A waveguide of width 4 with one bulge

x | 0 | 4 | 7 | 11 | 14 | 16 | 19 | 21 | 27 | 31
ceiling | 4 | 5 | 4 | 3 | 4 | 3 | 3 | 4 | 3 | 4
floor | 0 | −1 | 0 | 1 | 0 | 1 | 1 | 0 | 1 | 0

Two hard walls run straight between these heights, and level beyond them. Bound the eigenvalues λₙ of −∇² below the continuum.

Bounds are rounded outwards (lower ones down, upper ones up). Gaps and percentages come from the printed numbers.

The continuum's edge is π²/16 = 0.6168503. A cross-section of width w costs at least V = π²/w², so the lowest level of −f″ + Vf is a lower bound. Trial states f(x) times the local transverse ground state instead see W = V + (π²(a² + ab + b²)/3 + (a − b)²/4)/w², where a and b are the floor's and ceiling's slopes. So every level of −f″ + Wf is an upper bound (Born–Huang).

x | w | a, b | Ww²
0 to 4 | 4 to 6 | −1/4, 1/4 | 49π²/48 + 1/16 = 10.14
4 to 7 | 6 to 4 | 1/3, −1/3 | 28π²/27 + 1/9 = 10.35
7 to 11 | 4 to 2 | 1/4, −1/4 | 49π²/48 + 1/16 = 10.14
11 to 14 | 2 to 4 | −1/3, 1/3 | 28π²/27 + 1/9 = 10.35
14 to 16 | 4 to 2 | 1/2, −1/2 | 13π²/12 + 1/4 = 10.94
16 to 19 | 2 | 0, 0 | π² = 9.870
19 to 21 | 2 to 4 | −1/2, 1/2 | 13π²/12 + 1/4 = 10.94
21 to 27 | 4 to 2 | 1/6, −1/6 | 109π²/108 + 1/36 = 9.989
27 to 31 | 2 to 4 | −1/4, 1/4 | 49π²/48 + 1/16 = 10.14

At the energy edge − κ², the solution that decays on the left starts with f′/f = κ. By Sturm, a level lies lower exactly if f has a node or ends with f′/f < −κ. In unit steps, integrate with each step's least V at κ = 0.45, and with its largest W at κ = 0.31. The integration carries unrounded values.

to x | w there | least V | f′/f | largest W | f′/f
1 | 9/2 | 0.487 | 0.362 | 0.634 | 0.322
2 | 5 | 0.395 | 0.251 | 0.501 | 0.228
3 | 11/2 | 0.326 | 0.127 | 0.406 | 0.087
4 | 6 | 0.274 | −0.017 | 0.335 | −0.101
5 | 16/3 | 0.274 | −0.168 | 0.364 | −0.299
6 | 14/3 | 0.347 | −0.286 | 0.475 | −0.496
7 | 4 | 0.453 | −0.344 | 0.647 | −0.715
8 | 7/2 | 0.617 | −0.228 | 0.828 | −1.243
9 | 3 | 0.806 | 0.149 | 1.126 | node
10 | 5/2 | 1.097 | 0.632 | 1.622 | –
11 | 2 | 1.579 | 1.016 | 2.534 | –
12 | 8/3 | 1.388 | 0.991 | 2.587 | –
13 | 10/3 | 0.888 | 0.754 | 1.455 | –
14 | 4 | 0.617 | 0.553 | 0.931 | –
15 | 3 | 0.617 | 0.489 | 1.216 | –
16 | 2 | 1.097 | 0.749 | 2.736 | –
17 | 2 | 2.467 | 1.383 | 2.467 | –
18 | 2 | 2.467 | 1.430 | 2.467 | –
19 | 2 | 2.467 | 1.433 | 2.467 | –
20 | 3 | 1.097 | 0.916 | 2.736 | –
21 | 4 | 0.617 | 0.595 | 1.216 | –
22 | 11/3 | 0.617 | 0.504 | 0.743 | –
23 | 10/3 | 0.734 | 0.545 | 0.899 | –
24 | 3 | 0.888 | 0.649 | 1.110 | –
25 | 8/3 | 1.097 | 0.789 | 1.405 | –
26 | 7/3 | 1.388 | 0.957 | 1.835 | –
27 | 2 | 1.813 | 1.159 | 2.497 | –
28 | 5/2 | 1.579 | 1.088 | 2.534 | –
29 | 3 | 1.097 | 0.871 | 1.622 | –
30 | 7/2 | 0.806 | 0.687 | 1.126 | –
31 | 4 | 0.617 | 0.533 | 0.828 | –

The first ends above −0.45 with no node, so no level is below 0.4143. The second has a node, so λ₁ ≤ 0.5208. These and finer steps give these levels, where with V only the first is a bound:

step | levels with V | with W
1 | 0.4234 | 0.5190
1/4 | 0.4493 | 0.4825
1/32 | 0.4578 | 0.4731

Cutting off a lead 1.5 widths down with a Robin wall of coefficient κ leaves a tail that costs at least its threshold minus κ². So λₙ is at least the smaller of that and the cut region's n-th level, which finite elements bound by Lehmann–Goerisch. The same functions, with tails that decay at the rate κ, give upper bounds. Binding is the edge minus the upper bound.

n | κ | lower | upper | binding/edge | gap/binding
1 | 0.3842 | 0.469174 | 0.469175 | 23.9% | 0.00068%

Neumann cuts at x = 0 and 31 leave level 2 at or above 0.7486, so exactly one level lies below the edge. Of the binding energy of λ₁, in steps of 1/32, V gives 108%, and W gives 97%.